Rydberg blockade on a 20-site patch of the honeycomb lattice, at detuning Δ = 4

20 atoms sit on a triangular grid of spacing 1 (dots are empty):
   1   2   .   3   4
 5   .   6   7   .   8
   9  10   .  11  12
13   .  14  15   .  16
  17  18   .  19  20
A radius of 1.3 blockades 24 pairs: 1–2, 1–5, 2–6, 3–4, 3–7, 4–8, 5–9, 6–7, 6–10, 7–11, 8–12, 9–10, 9–13, 10–14, 11–12, 11–15, 12–16, 13–17, 14–15, 14–18, 15–19, 16–20, 17–18, 19–20. No such pair may be doubly excited. In units of half the Rabi frequency, H = −Σ σˣᵢ − Δk on the allowed configurations, where k counts excited atoms and Δ = 4. Bound the lowest energy E₀.

Bounds, including those on Hψ/ψ, ⟨k⟩ and the cliques' levels, are rounded outwards (lower ones down, upper ones up) unless marked ≈. Widths come from the printed bounds.

Keeping the blockade only inside the cliques {1,5}, {2,6}, {3,7}, {4,8}, {9,13}, {10,14}, {11,15}, {12,16}, {17,18}, {19,20} enlarges the space, which can only lower the energy. Each clique is then a superatom whose drive grows as √size, with lowest level −(4 + √(16 + 4×2))/2 > −4.45, so E₀ ≥ −10×4.45 = −44.5.

Off-diagonal elements are ≤ 0, so E₀ ≥ min Hψ/ψ for any ψ > 0 (Barta). The N(k) configurations with k excitations leave at most F(k) atoms free to be excited. Take ψ = 2.2ᵏ. Then Hψ/ψ (last column) is lowest for an excited set that leaves the most free:
k | N | such a set | its free atoms | F | −k/2.2 − 4k − 2.2F ≥
0 | 1 | {} | {1…20} | 20 | −44
1 | 20 | {1} | {3,4,6…20} | 17 | −41.86
2 | 166 | {2,5} | {3,4,7,8,10…20} | 15 | −41.91
3 | 744 | {2,5,10} | {3,4,7,8,11,12,13,15…20} | 13 | −41.97
4 | 1961 | {2,5,10,13} | {3,4,7,8,11,12,15,16,18,19,20} | 11 | −42.02
5 | 3102 | {2,5,10,13,18} | {3,4,7,8,11,12,15,16,19,20} | 10 | −44.28
6 | 2887 | {1,3,8,11,16,19} | {6,9,10,13,14,17,18} | 7 | −42.13
7 | 1502 | {1,3,6,8,11,16,19} | {9,13,14,17,18} | 5 | −42.19
8 | 411 | {1,3,6,8,9,11,14,17} | {16,19,20} | 3 | −42.24
9 | 56 | {1,3,6,8,9,11,14,16,17} | {19} | 1 | −42.3
10 | 3 | {1,3,6,8,9,11,14,16,17,19} | {} | 0 | −44.55
So this ψ gives E₀ ≥ −44.55. From above, ψ = 7.1ᵏ weights the rows by N×50.41ᵏ, mostly k = 8 (3.8%), k = 9 (25.9%) and k = 10 (70.0%). The unrounded weights give ⟨k⟩ ≥ 9.656, so E₀ ≤ −(4 + 2/7.1)⟨k⟩ ≤ −41.34.

Now let ψ be any function of k. Barta gives E₀ ≥ −42.95 if every ratio r(k) = ψ(k+1)/ψ(k) has F(k)r(k) ≤ 42.95 − 4k − k/r(k−1). Rounding each down:
  r(0) = 42.95/20 → 2.147
  r(1) = (42.95 − 4 − 1/2.147)/17 → 2.263
  r(2) = (42.95 − 8 − 2/2.263)/15 → 2.271
  r(3) = (42.95 − 12 − 3/2.271)/13 → 2.279
  r(4) = (42.95 − 16 − 4/2.279)/11 → 2.29
  r(5) = (42.95 − 20 − 5/2.29)/10 → 2.076
  r(6) = (42.95 − 24 − 6/2.076)/7 → 2.294
  r(7) = (42.95 − 28 − 7/2.294)/5 → 2.379
  r(8) = (42.95 − 32 − 8/2.379)/3 → 2.529
  r(9) = (42.95 − 36 − 9/2.529)/1 → 3.391
and finally 42.95 − 40 − 10/3.391 ≈ 0.0010 ≥ 0. This is a tridiagonal eigenproblem with squared off-diagonals (k+1)F(k) = 20, 34, 45, 52, 55, 60, 49, 40, 27, 10. Rayleigh's upper bound replaces F(k) by its mean (k+1)N(k+1)/N(k), giving 20, 2²×166/20 ≈ 33.2, 3²×744/166 ≈ 40.3, 4²×1961/744 ≈ 42.2, 5²×3102/1961 ≈ 39.5, 6²×2887/3102 ≈ 33.5, 7²×1502/2887 ≈ 25.5, 8²×411/1502 ≈ 17.5, 9²×56/411 ≈ 11.0, 10²×3/56 ≈ 5.36.

Barta's and Rayleigh's bounds, each optimized separately, with parameters counted after symmetry and widths relative to the 2.3659 that driving provably gains below −40:
  ψ(k), from the two tridiagonal eigenvalues (10 parameters): [−42.9493, −41.3555], 67%
  a factor per excited atom (6 parameters): [−44.4949, −42.3657], 90%
  × a function of k (15 parameters): [−42.9493, −42.3657], 25%
  × a factor per free atom (21 parameters, 0.6 s): [−42.4501, −42.3659], 3.6%
  × pair factors at distance 2 in the blockade graph (28 parameters, 0.2 s): [−42.4262, −42.3659], 2.5%
  eigenvector (all 10,853 configurations): [−42.3660, −42.3659]

With 28 parameters, the ψ found by minimizing ⟨H⟩ has min Hψ/ψ ≈ −66.61, while Barta's best ψ has ⟨H⟩ ≈ −41.71.

Eigenvectors also give E₀ ≥ −40.0069 at Δ = 3.75 and −44.7394 at 4.25. By concavity in Δ, the ground state's ⟨k⟩ lies between 4(42.3659 − 40.0069) = 9.436 and 4(44.7394 − 42.3659) = 9.494. So a measurement finds one of the 3 maximum independent sets with probability ≥ ⟨k⟩ − 9 ≥ 0.436 (numerically 0.58).